Rydberg blockade on a 17-site patch of the maple-leaf lattice, at detuning Δ = −1

17 atoms sit on a triangular grid of spacing 1 (dots are empty):
 .   1   .   .   .
   .   2   3   .   .
 4   5   6   7   .
   8   .   9  10  11
 .   .  12  13  14
   .   .  15   .   .
 .   .   .  16  17
A radius of 1.9 blockades 48 pairs. No such pair may be doubly excited. In units of half the Rabi frequency, H = −Σ σˣᵢ − Δk on the allowed configurations, where k counts excited atoms and Δ = −1. Bound the lowest energy E₀.

Bounds, including those on Hψ/ψ, ⟨k⟩ and the cliques' levels, are rounded outwards (lower ones down, upper ones up). Widths come from the printed bounds.

Keeping the blockade only inside the cliques {1}, {2,3,6,7}, {4,5,8}, {9,10,12,13}, {11,14}, {15,16,17} enlarges the space, which can only lower the energy. Each clique is then a superatom whose drive grows as √size, with lowest level −(−1 + √(1 + 4×4))/2 > −1.562, −(−1 + √(1 + 4×3))/2 > −1.303, −(−1 + √(1 + 4×2))/2 = −1 and −(−1 + √(1 + 4×1))/2 > −0.619, so E₀ ≥ −2×1.562 − 2×1.303 − 1 − 0.619 = −7.349.

Off-diagonal elements are ≤ 0, so E₀ ≥ min Hψ/ψ for any ψ > 0 (Barta). The N(k) configurations with k excitations leave at most F(k) atoms free to be excited. Take ψ = 0.45ᵏ. Then Hψ/ψ (last column) is lowest for an excited set that leaves the most free:
k | N | such a set | its free atoms | F | −k/0.45 + k − 0.45F ≥
0 | 1 | {} | {1…17} | 17 | −7.65
1 | 17 | {1} | {4,6…17} | 13 | −7.08
2 | 88 | {1,4} | {6,7,9…17} | 11 | −7.4
3 | 168 | {1,4,16} | {6,7,9,10,11,12,14} | 7 | −6.82
4 | 119 | {1,4,6,11} | {15,16,17} | 3 | −6.24
5 | 25 | {1,4,7,12,14} | {16} | 1 | −6.57
6 | 1 | {1,4,7,12,14,16} | {} | 0 | −7.34
So this ψ gives E₀ ≥ −7.65. From above, ψ = 0.35ᵏ weights the rows by N×0.1225ᵏ, mostly k = 0 (21.1%), k = 1 (43.9%), k = 2 (27.9%) and k = 3 (6.5%). The unrounded weights give ⟨k⟩ ≥ 1.2155, so E₀ ≤ −(−1 + 2/0.35)⟨k⟩ ≤ −5.73.

Now let ψ be any function of k. Barta gives E₀ ≥ −7.11 if every ratio r(k) = ψ(k+1)/ψ(k) has F(k)r(k) ≤ 7.11 + k − k/r(k−1). Rounding each down:
  r(0) = 7.11/17 → 0.418
  r(1) = (7.11 + 1 − 1/0.418)/13 → 0.439
  r(2) = (7.11 + 2 − 2/0.439)/11 → 0.414
  r(3) = (7.11 + 3 − 3/0.414)/7 → 0.409
  r(4) = (7.11 + 4 − 4/0.409)/3 → 0.443
  r(5) = (7.11 + 5 − 5/0.443)/1 → 0.823
and finally 7.11 + 6 − 6/0.823 ≈ 5.8 ≥ 0. This is a tridiagonal eigenproblem with squared off-diagonals (k+1)F(k) = 17, 26, 33, 28, 15, 6. Rayleigh's upper bound replaces F(k) by its mean (k+1)N(k+1)/N(k), giving 17, 2²×88/17 ≈ 20.7, 3²×168/88 ≈ 17.2, 4²×119/168 ≈ 11.3, 5²×25/119 ≈ 5.25, 6²×1/25 ≈ 1.44.

Barta's and Rayleigh's bounds, each optimized separately, with parameters counted after symmetry and widths relative to the 5.854 that driving provably gains:
  ψ(k), from the two tridiagonal eigenvalues (6 parameters): [−7.1038, −5.7475], 23%
  a factor per excited atom (17 parameters): [−6.9444, −5.8397], 19%
  × a function of k (22 parameters): [−6.3193, −5.8445], 8.1%
  × a factor per free atom (38 parameters, 0.2 s): [−5.9189, −5.8536], 1.1%
  × pair factors at distance 2 in the blockade graph (89 parameters, 1 s): [−5.8743, −5.8539], 0.35%
  eigenvector (all 419 configurations): [−5.8541, −5.8540]

Eigenvectors also give E₀ ≥ −5.527 at Δ = −1.25 and −6.2133 at −0.75. By concavity in Δ, the ground state's ⟨k⟩ lies between 4(5.854 − 5.527) = 1.308 and 4(6.2133 − 5.854) = 1.4372.